Cutting a 12-site piece of the triangular lattice into fragments: lower bounds in the Hubbard model

The sites, with one orbital each, lie on a triangular grid:

   1
 2   3       4
   5   6   7   8
 9      10
  11  12

The 17 nearest-neighbour bonds are 1–2–3, 5–6–7–8, 11–12, 1–3, 2–5, 3–5, 3–6, 4–7, 4–8, 5–9, 6–10, 7–10, 9–11 and 10–12. The Hamiltonian is H = −t Σ hᵢⱼ + Σ εᵢnᵢ + U Σ nᵢ↑nᵢ↓, where hᵢⱼ = Σσ (c†ᵢσ cⱼσ + h.c.) hops along a bond. Here t = 1 and U = 6, so energies are in units of t. The site energy εᵢ is 2 on site 11, and 0 elsewhere.

We bound E₀, the lowest energy of this finite lattice model with 12 electrons, using interacting pieces of at most five sites.

Bounds are rounded outwards (lower ones down, upper ones up, after a tiny safety margin that can shift even round values), unless marked “about”. Gaps and percentages come from the printed numbers.

From above, the best determinant found, with Sᶻ = 1, gives −2.332 and a Lanczos vector of spin 0 over 853,776 determinants gives E₀ ≤ −3.705, with a hopping energy of −10.7. For a lower bound, put xᵢ = nᵢ − 1 and qᵢ = xᵢ²/2. Since Σxᵢ = 0, the on-site terms equal 6Σqᵢ + 2x₁₁ + 2, and any multiple μΣxᵢ can be subtracted. If H is cut into pieces, E₀ is at least the sum of their lowest eigenvalues, each taken over all electron numbers N and spins S (Anderson's bound).

Start with the bonds. Each term is shared equally among those of the 17 pieces that contain it. Here μ = 0, which leaves a constant of 2. Like pieces share a row.

piece | how many | N, S | energy ≥
−h₁₂ + 3q₁ + 2q₂ | 2 | 2, 0 | −1.1085
−h₁₃ + 3q₁ + (3/2)q₃ | 4 | 2, 0 | −1.1697
−h₂₃ + 2q₂ + (3/2)q₃ | 4 | 2, 0 | −1.3081
−h₃₅ + (3/2)(q₃ + q₅) | 4 | 2, 0 | −1.3861
−h₄₈ + 3(q₄ + q₈) | 1 | 2, 0 | −1.0001
−h₉,₁₁ + 3(q₉ + q₁₁) + x₁₁ | 2 | 2, 0 | −1.0514

So E₀ ≥ 2 − 2×1.1085 − 4×1.1697 − 4×1.3081 − 4×1.3861 − 1.0001 − 2×1.0514 = −18.7755. The pieces' ground states disagree: ⟨q₃⟩ is 0.127 in {1, 3} but 0.162 in {3, 6} (the symmetry-averaged trial state has 0.076). Moving a little of a term to the piece where it contributes the higher energy raises the sum.

The next table tunes the shares, then adds a free-electron piece that spans the whole graph (its minimum is −Σ|one-electron levels|), and then lets overlapping pieces trade terms Sᵢ·Sⱼ, xᵢxⱼ and longer hops that cancel in the sum. Each entry has its own tuned μ. A piece that lies inside a larger one is dropped.

pieces | how many | sites in each | equal | tuned | free piece | trades | gap/hopping energy | seconds
bonds | 17 | 2 | −18.78 | −18.48 | −11.59 | −11.59 | 74% | 2.5
stars (a site and its neighbours) | 8 | 3–5 | −6.15 | −4.90 | −4.90 | −4.78 | 10% | 7.0
connected triples | 26 | 3 | −10.37 | −6.62 | −6.61 | −6.50 | 26% | 5.5
connected sets of four | 42 | 4 | −10.20 | −5.43 | −5.43 | −5.14 | 13% | 40

For the stars, the three steps remove 51%, 0% and 5% of the equal shares' gap. Without the free piece, the tuned bonds do worse than simply dropping U, which gives about −15.59.

Here is a whole certificate on the stars, with the shares from the column “tuned” rounded. Here μ = 0.5, which leaves a constant of 2. A piece's slack is its mean in the trial state less its bound.

piece | copies | N, S | energy ≥ | slack
−(h₁₂ + h₁₃) − 0.95h₂₃ − 0.7h₂₅ − 0.65h₃₅ − 0.5h₃₆ − 0.3h₅₆ + 6q₁ + 5.7q₂ + 5q₃ + 1.55q₅ + 0.65q₆ − 0.5x₁ − 0.45x₂ − 0.4x₃ − 0.3x₅ − 0.2x₆ | 1 | 5, 1/2 | −1.701 | 0.153
−0.05h₂₃ − 0.3(h₂₅ + h₃₅) − 0.1h₃₆ − 0.35h₅₆ − 0.45h₅₉ + 0.3q₂ + 0.35q₃ + 3.9q₅ + 0.45q₆ + 0.75q₉ − 0.05(x₂ + x₃ + x₉) − 0.2x₅ − 0.1x₆ | 1 | 5, 1/2 | −0.627 | 0.140
−0.05h₃₅ − 0.4h₃₆ − 0.35h₅₆ − 0.5h₆₇ − 0.45h₆,₁₀ − 0.2h₇,₁₀ + 0.65q₃ + 0.25q₅ + 4.3q₆ + q₇ + 0.9q₁₀ − 0.05(x₃ + x₅ + x₆) − 0.2(x₇ + x₁₀) | 1 | 5, 1/2 | −0.751 | 0.199
−(h₄₇ + h₄₈ + h₇₈) − 0.35h₆₇ − 0.15h₆,₁₀ − 0.4h₇,₁₀ + 6(q₄ + q₈) + 0.25q₆ + 4.4q₇ + 0.7q₁₀ − 0.5(x₄ + x₈) − 0.15x₇ − 0.05x₁₀ | 1 | 4, 0 | −1.359 | 0.119
−0.55h₅₉ − 0.6h₉,₁₁ + 0.3q₅ + 4.95q₉ + q₁₁ + 0.05x₅ − 0.35x₉ + 0.4x₁₁ | 1 | 3, 1/2 | −0.697 | 0.175
−0.15h₆₇ − 0.4(h₆,₁₀ + h₇,₁₀ + h₁₀,₁₂) + 0.35q₆ + 0.6q₇ + 3.85q₁₀ + 0.65q₁₂ − 0.15(x₆ + x₇) − 0.3x₁₀ − 0.1x₁₂ | 1 | 4, 0 | −0.611 | 0.175
−0.4(h₉,₁₁ + h₁₁,₁₂) + 0.3(q₉ + q₁₂) + 4.15q₁₁ − 0.1(x₉ + x₁₂) + 0.7x₁₁ | 1 | 3, 1/2 | −0.471 | 0.101
−0.6(h₁₀,₁₂ + h₁₁,₁₂) + 0.55q₁₀ + 0.85q₁₁ + 5.05q₁₂ + 0.05x₁₀ + 0.4x₁₁ − 0.3x₁₂ | 1 | 3, 1/2 | −0.729 | 0.179

So E₀ ≥ 2 − 1.701 − 0.627 − 0.751 − 1.359 − 0.697 − 0.611 − 0.471 − 0.729 = −4.946. The slacks add up to 1.241, which is this certificate's gap, and 16% of that lies in the piece on {3, 5, 6, 7, 10}. The best entry in the table of all the cuts gives −4.78 ≤ E₀ ≤ −3.705.